Bottom of the lowest band, from local energies, in a rectangular lattice with plane group p2mg

A particle in the infinite continuum has H = −∇² + V, where

V = 0.6 C₁ − 0.4 C₂ − 0.4 C₃
C₁ = cos y
C₂ = sin x sin y
C₃ = sin x sin 2y

The coordinates are the phases bᵢ·r of the cell's reciprocal basis, so ∇² = ∂x² + 0.5∂y², with energies in units of ħ²b₁²/2m. Reciprocal vectors G = (h, j) have integer entries, and |G|² = h² + 0.5j². Bound the least energy E₀, which is measured from V's mean.

Bounds are rounded outwards (lower ones down, upper ones up). Percentages come from the printed numbers.

Term by term V ≥ −(0.6×1 + 0.4×1 + 0.4×1) = −1.4, and subdividing the cell proves V ≥ v = −0.685. To improve on E₀ ≥ −0.685, write H = (∇ + ∇S)†·(∇ + ∇S) + ε, with S real and periodic. Here ε = V + ∇²S − |∇S|² is the local energy of exp(−S). The first term is nonnegative and annihilates exp(−S), so min ε ≤ E₀ ≤ max ε (Barta).

Build S from C₁, C₂ and C₃. Each symmetrized wave C below has −∇²C = tC, so its coefficient in ∇Cᵢ·∇Cⱼ is that in CᵢCⱼ times (tᵢ + tⱼ − t)/2.

wave | t | size at most
C₁ | 0.5 | 1
C₂ | 1.5 | 1
C₃ | 3 | 1
C₄ = cos 2y | 2 | 1
C₅ = cos 2x | 4 | 1
C₆ = cos 2x cos y | 4.5 | 1
C₇ = cos 3y | 4.5 | 1
C₈ = sin x sin 3y | 5.5 | 1
C₉ = cos 2x cos 2y | 6 | 1
C₁₀ = cos 4y | 8 | 1
C₁₁ = cos 2x cos 3y | 8.5 | 1
C₁₂ = cos 2x cos 4y | 12 | 1

C₁² = 1/2 + (1/2) C₄, so |∇C₁|² = 1/4 − (1/4) C₄
C₁C₂ = (1/2) C₃, so ∇C₁·∇C₂ = −(1/4) C₃
C₁C₃ = (1/2) C₂ + (1/2) C₈, so ∇C₁·∇C₃ = (1/2) C₂ − (1/2) C₈
C₂² = 1/4 − (1/4) C₄ − (1/4) C₅ + (1/4) C₉, so |∇C₂|² = 3/8 − (1/8) C₄ + (1/8) C₅ − (3/8) C₉
C₂C₃ = (1/4) C₁ − (1/4) C₆ − (1/4) C₇ + (1/4) C₁₁, so ∇C₂·∇C₃ = (1/2) C₁ − (1/2) C₁₁
C₃² = 1/4 − (1/4) C₅ − (1/4) C₁₀ + (1/4) C₁₂, so |∇C₃|² = 3/4 − (1/4) C₅ + (1/4) C₁₀ − (3/4) C₁₂

For S = s₁C₁ + s₂C₂ + s₃C₃, ε has mean −0.25 s₁² − 0.375 s₂² − 0.75 s₃², and its terms include C₁ times 0.6 − 0.5 s₁ − s₂s₃, C₂ times −0.4 − 1.5 s₂ − s₁s₃ and C₃ times −0.4 − 3 s₃ + 0.5 s₁s₂.

The coefficients 1.2, −4/15 and −2/15 would make ∇²S cancel V. Tuned for a term-by-term estimate, S = 0.37 C₁ − 0.23 C₂ − 0.15 C₃ gives
ε = −0.0709375 + 0.3805 C₁ + 0.0005 C₂ + 0.00745 C₃ + 0.0408375 C₄ − 0.0009875 C₅ − 0.0555 C₈ + 0.0198375 C₉ − 0.005625 C₁₀ + 0.0345 C₁₁ + 0.016875 C₁₂.
The waves add up to at most 0.5627 in size, so E₀ ≥ −0.634.

Tuned for the true minimum, S = 0.61 C₁ − 0.12 C₂ − 0.094 C₃ gives
ε = −0.105052 + 0.28372 C₁ − 0.16266 C₂ − 0.1546 C₃ + 0.094825 C₄ + 0.000409 C₅ − 0.05734 C₈ + 0.0054 C₉ − 0.002209 C₁₀ + 0.01128 C₁₁ + 0.006627 C₁₂.
At (π/2, π/2), ε ≈ −0.309, and subdivision proves −0.310 ≤ ε ≤ 0.47 everywhere.

Since min ε is concave in S, it can be maximized numerically, and then proved by subdivision. The listed waves join S in order of their terms' sizes in the last ε above. The shortfall is measured from the upper end of −0.2607737 ≤ E₀ ≤ −0.2607736, which Ritz's method and a Schur complement give in 476 fully symmetric functions (the ground state is positive, so it has that symmetry).

waves in S | rounded coefficients of C₁, C₂, C₃ | E₀ ≥ | relative shortfall | time
C₁, C₂ and C₃ | 0.61, −0.12, −0.095 | −0.307 | 18% | 36 ms
+ C₄, C₈ | 0.79, −0.16, −0.12 | −0.281 | 7.8% | 48 ms
+ C₉, C₁₁, C₁₂ | 0.78, −0.16, −0.12 | −0.277 | 6.2% | 67 ms
+ C₅, C₆, C₇, C₁₀ | 0.85, −0.17, −0.13 | −0.2691 | 3.2% | 0.1 s
+ 12 more from the previous row's ε | 0.93, −0.18, −0.15 | −0.26150 | 0.28% | 0.9 s
+ 24 more from the previous row's ε | 0.94, −0.18, −0.15 | −0.260802 | 0.011% | 3.2 s

Second-order perturbation theory gives −0.6²×(1/2)/0.5 − 0.4²×(1/4)/1.5 − 0.4²×(1/4)/3 ≈ −0.4000, which is provably too low, by about 53% of |E₀|.

Scale V by λ, and compare the first row's bound and relative shortfall with those of the Schur complement on the 5 functions of least t, which lowers λV among the rest to a floor proved afresh for each λ. Barta's bounds use the unrounded coefficients.

λ | E₀ at most | floor of λV | rounded coefficients in S | Barta | Schur
0.25 | −0.02336403 | −0.172 | 0.24, −0.053, −0.031 | −0.0383 (64%) | −0.02336448 (0.0019%)
1 | −0.2607736 | −0.685 | 0.61, −0.12, −0.095 | −0.307 (18%) | −0.26093 (0.060%)
4 | −1.683 | −2.74 | 1.4, −0.19, −0.25 | −1.751 (4.0%) | −1.706 (1.4%)
16 | −8.34 | −11 | 3.1, −0.07, −0.54 | −8.57 (2.8%) | −10.35 (24%)

Barta's bound is the higher only at λ = 16.